Ground-state bootstrap of a double well coupled to three harmonic modes

On the whole of ℝ⁴, with ħ = 1, H = ½(p_x² + p_y² + p_z² + p_w²) + V and
  V = 0.5(x² − 1)² + 0.25(y − x²)² + 2(z − x/2)² + 0.5(w − x)².
Bound the ground energy E₀ on both sides.

Bounds, including derived ones, are rounded outwards (lower ones down, upper ones up). Widths, growth factors and percentages come from the printed numbers, and keep two significant digits.

Expanded, V = 0.75x⁴ − 0.5x²y − 2xz − xw + 0.25y² + 2z² + 0.5w² + 0.5. The ground state is invariant under (x, z, w) → (−x, −z, −w). The partial derivatives of V are
  V_x = 3x³ − xy − 2z − w
  V_y = −0.5x² + 0.5y
  V_z = −2x + 4z
  V_w = −x + w
Stationarity, ⟨[H, O]⟩ = 0, gives
  O = xp_x: ⟨p_x²⟩ = 3⟨x⁴⟩ − ⟨x²y⟩ − 2⟨xz⟩ − ⟨xw⟩
  O = yp_y: ⟨p_y²⟩ = −0.5⟨x²y⟩ + 0.5⟨y²⟩
  O = zp_z: ⟨p_z²⟩ = −2⟨xz⟩ + 4⟨z²⟩
  O = wp_w: ⟨p_w²⟩ = −⟨xw⟩ + ⟨w²⟩
  O = p_y: −0.5⟨x²⟩ + 0.5⟨y⟩ = 0
  O = xp_z − zp_x: −3⟨x³z⟩ + ⟨xyz⟩ − 2⟨x²⟩ + 4⟨xz⟩ + 2⟨z²⟩ + ⟨zw⟩ = 0
So E₀ = ⟨ε⟩, with ε = 2.25x⁴ − 1.25x²y − 4xz − 2xw + 0.5y² + 4z² + w² + 0.5.

Every state has ⟨O†O⟩ ≥ 0, and the ground state also has ⟨O†[H, O]⟩ ≥ 0, as O cannot lower its energy. For O = ∂_x + W, with a polynomial W, these are ⟨P⟩ ≥ 0 and ⟨N⟩ ≥ 0, where
  P = xV_x + W² − W_x, N = ½V_xx − 2WV_x + 0.5|∇W|², and likewise in the other variables.

From below:
  O = ∂_x + 1.1x − 0.7z − 0.5w: P₁ = 3x⁴ − x²y + 1.21x² − 3.54xz − 2.1xw + 0.49z² + 0.7zw + 0.25w² − 1.1
  O = ∂_y + 0.7y − 0.7x²: P₂ = 0.49x⁴ − 1.48x²y + 0.99y² − 0.7
  O = ∂_z − 0.7x + 1.8z − 0.1w: P₃ = 0.49x² − 4.52xz + 0.14xw + 7.24z² − 0.36zw + 0.01w² − 1.8
  O = ∂_w − 0.5x − 0.1z + 0.8w: P₄ = 0.25x² + 0.1xz − 1.8xw + 0.01z² − 0.16zw + 1.64w² − 0.8
  ε − 0.5P₁ − 0.5P₂ − 0.5P₃ − 0.5P₄ = 0.505x⁴ − 0.01x²y − 0.975x² − 0.02xz − 0.12xw + 0.005y² + 0.13z² − 0.09zw + 0.05w² + 2.7
This equals 2.08 + Σ vᵀGv, where the positive pivots of G's Gaussian elimination show that it is a sum of squares:
  v = (y, x², 1), G = [0.005, −0.005, 0; −0.005, 0.505, −0.5475; 0, −0.5475, 0.62], pivots ≈ 0.0050, 0.50, 0.020
  v = (w, z, x), G = [0.05, −0.045, −0.06; −0.045, 0.13, −0.01; −0.06, −0.01, 0.12], pivots ≈ 0.050, 0.090, 0.0022
Hence E₀ ≥ 2.08.

Give weight 1 to x and weight 2 to y, z, w and each momentum. Both conditions, for all O up to a total weight, and stationarity, for products of two such O, form a semidefinite program in the moments. Its least and greatest ⟨H⟩ bound E₀, and its duals are checked exactly. The width between the bounds is relative to the zero-point energy, E₀ − min V ≈ 2.70.

constraints | free moments | lower | upper | width | seconds
⟨V⟩ with position moments only | 10 | 0 | none | — | 0.01
weight 2, without ⟨O†[H, O]⟩ ≥ 0 | 8 | 2.21 | none | — | 0.02
weight 2 (10 operators) | 8 | 2.21 | 2.93 | 0.27 | 0.04
weight 3 (18 operators) | 24 | 2.682 | 2.83 | 0.055 | 0.07
weight 4 (54 operators) | 66 | 2.702255 | 2.702368 | 4.2×10⁻⁵ | 1
weight 5 (90 operators) | 176 | 2.7022893 | 2.7022920 | 1.0×10⁻⁶ | 16

Trial states give E₀ ≤ 2.94 (Hartree product) and E₀ ≤ 2.7022908 (20 oscillator states a variable). The bootstrap's upper bound passes the first at weight 2.

With constraints left out at weight 4, each bound's distance from the opposite end of the best interval, [2.7022893, 2.7022908], grows by the factor in brackets:

restriction | lower | upper
momenta appear in no product | 2.671 (×870) | 2.91 (×2600)
no product of two momenta | 2.70149 (×22) | 2.7069 (×59)
no O of weight 4 acts on x | 2.690 (×340) | 2.773 (×900)
no O of weight 4 acts on y | 2.70179 (×14) | 2.7053 (×38)
no O of weight 4 acts on w | 2.70185 (×12) | 2.7039 (×20)

The same constraints bound other means. The further columns are uncertified.

mean of | certified at weight 4 | a loose optimum at weight 2, without ⟨O†[H, O]⟩ ≥ 0 | Hartree product state
y | [0.49907, 0.49934] | 1.06 | 0.33
x² | [0.49907, 0.49934] | 1.064 | 0.33
y² | [1.00837, 1.00858] | 1.84 | 0.82
z² | [0.32602, 0.32610] | 0.46 | 0.25
w² | [0.72387, 0.72415] | 1.20 | 0.50
x²y² | [0.60865, 0.60905] | not fixed | 0.27
zw | [0.12769, 0.12784] | 0.38 | 0 within 10⁻⁴
y²w² | [0.79596, 0.79641] | not fixed | 0.41
x⁴ | [0.59738, 0.59774] | 1.132 | 0.29

The loose optimum has ⟨x⁴⟩/⟨x²⟩² = 1.00, as if |x| took a single value, while the true ratio is in [2.395, 2.400]. The variance of w is at least 0.723, so the dipole sum rule makes its polarizability at least 4 × 0.723² ≥ 2.090. A Gaussian with variances 0.31, 0.71, 0.25 and 0.5, centred at (0, 0.31, 0, 0), gives E₀ ≤ 2.949, above the best upper bound by 9.1% of the zero-point energy.